The low levels of HeH₈⁹⁺ as a capped square antiprism

Nuclei 1–4 (charge 1) are at height z = 0.48, 0.56 from the z axis, at azimuths 0°, 90°, 180° and 270°; nuclei 5–8 (charge 1) are at height z = −0.48, 0.56 from the z axis, at azimuths 45°, 135°, 225° and 315°; nucleus 9 (charge 2) is at (0,0,1.28). They are held fixed. An electron in ℝ³, at distances r₁, …, r₉ from them, has H = −½Δ − 1/r₁ − … − 1/r₈ − 2/r₉ in atomic units. Which levels lie below −4.205, and in what order?

Bounds are rounded outwards (lower ones down, upper ones up). Gaps come from the printed bounds.

The point group C₄v makes the sites within {1–4} and {5–8} equivalent. Its 5 symmetry sectors are named here by a function that belongs to each, about the centroid, (s) being the invariant one and φ the azimuth; (x,y) is 2-fold. The second level of (s) is called 2(s). One s orbital on each of the 9 sites spans 3×(s), 2×(x,y), (xy) and (x²−y²), and the 27 p orbitals span 5×(s), 7×(x,y), 3×(xy), 3×(x²−y²) and 2×(sin 4φ).

The table gives the distances Rᵢⱼ and, from their unrounded values, the potential of the other charges Zⱼ and ⟨H⟩ (rounded up) in each nucleus's own 1s orbital.
site | to 1–4 | to 5–8 | to 9 | Σ Zⱼ/Rᵢⱼ | 1s energy
1 | 0.792 (×2), 1.12 | 1.05 (×2), 1.41 (×2) | 0.977 | 8.79 | −6.90
5 | 1.05 (×2), 1.41 (×2) | 0.792 (×2), 1.12 | 1.85 | 7.82 | −6.43
9 | 0.977 (×4) | 1.85 (×4) | – | 6.26 | −8.01

By Birman–Schwinger, the levels below −(2.9)²/2 are as many as the eigenvalues above 2.9 of Σ ZᵢPᵢₙ/n, where Zᵢ is site i's charge and Pᵢₙ projects on its shell n of Sturmians (hydrogen orbitals with exponent 2.9) in the inner product of −½Δ + 4.205. Past shell N, replacing 1/n by 0 can only lower that count, and by 1/(N+1) only raise it. The larger count is finite once 10/(N+1) < 2.9, from N = 3 on. Interval arithmetic gives these numbers of levels in each sector, and of states in all:
N | (s) | (x,y) | (xy) | (x²−y²) | others | states | time
2 | ≥1 | ≥0 | ≥0 | ≥0 | ≥0 | ≥1 | 6 ms
3 | 2–7 | 1–4 | 0–2 | 0–2 | 0 | 4–19 | 20 ms
4 | 3–5 | 1–2 | 0–1 | 0–1 | 0 | 5–11 | 30 ms
6 | 4 | 2 | 1 | 1 | 0 | 10 | 70 ms
So exactly 10 states, not counting spin, lie below −4.205.

Moving the exponent from 2.9 until a count changes encloses each level E.
level | N=4 (0.1 s) | N=6 (0.2 s) | N=10 (1.3 s) | functions | last gap/(−E)
1(s) | [−9.90, −9.56] | [−9.845, −9.795] | [−9.831, −9.818] | 519 | 0.1%
2(s) | [−8.21, −7.16] | [−8.04, −7.87] | [−7.995, −7.964] | 519 | 0.4%
3(s) | [−6.42, −4.68] | [−6.09, −5.77] | [−6.007, −5.956] | 519 | 0.9%
4(s) | [−4.92, −4.12] | [−4.821, −4.733] | [−4.8044, −4.7951] | 519 | 0.2%
1(x,y) | [−6.98, −6.46] | [−6.914, −6.855] | [−6.9016, −6.8933] | 865 | 0.1%
2(x,y) | [−5.26, −3.97] | [−5.09, −4.93] | [−5.057, −5.043] | 865 | 0.3%
1(xy) | [−4.54, −3.70] | [−4.434, −4.358] | [−4.4209, −4.4146] | 431 | 0.1%
1(x²−y²) | [−4.62, −3.73] | [−4.509, −4.425] | [−4.4947, −4.4881] | 431 | 0.1%
Of 21 pairs of levels in different sectors, these columns order 14, 20 and 21. N = 10 proves 1(s) < 2(s) < 1(x,y) < 3(s) < 2(x,y) < 4(s) < 1(x²−y²) < 1(xy).

The first excitation, to 2(s), costs between 1.82 and 1.87.

With all lengths times 2, N = 10 gives 1(s) in [−5.603, −5.551], 2(s) in [−5.11, −4.99], 1(x,y) in [−4.483, −4.466], 3(s) in [−4.531, −4.438], 2(x,y) in [−3.809, −3.778], 4(s) in [−3.363, −3.332], 1(x²−y²) in [−3.517, −3.491] and 1(xy) in [−3.339, −3.314]. So on the way 4(s) crosses 1(x²−y²).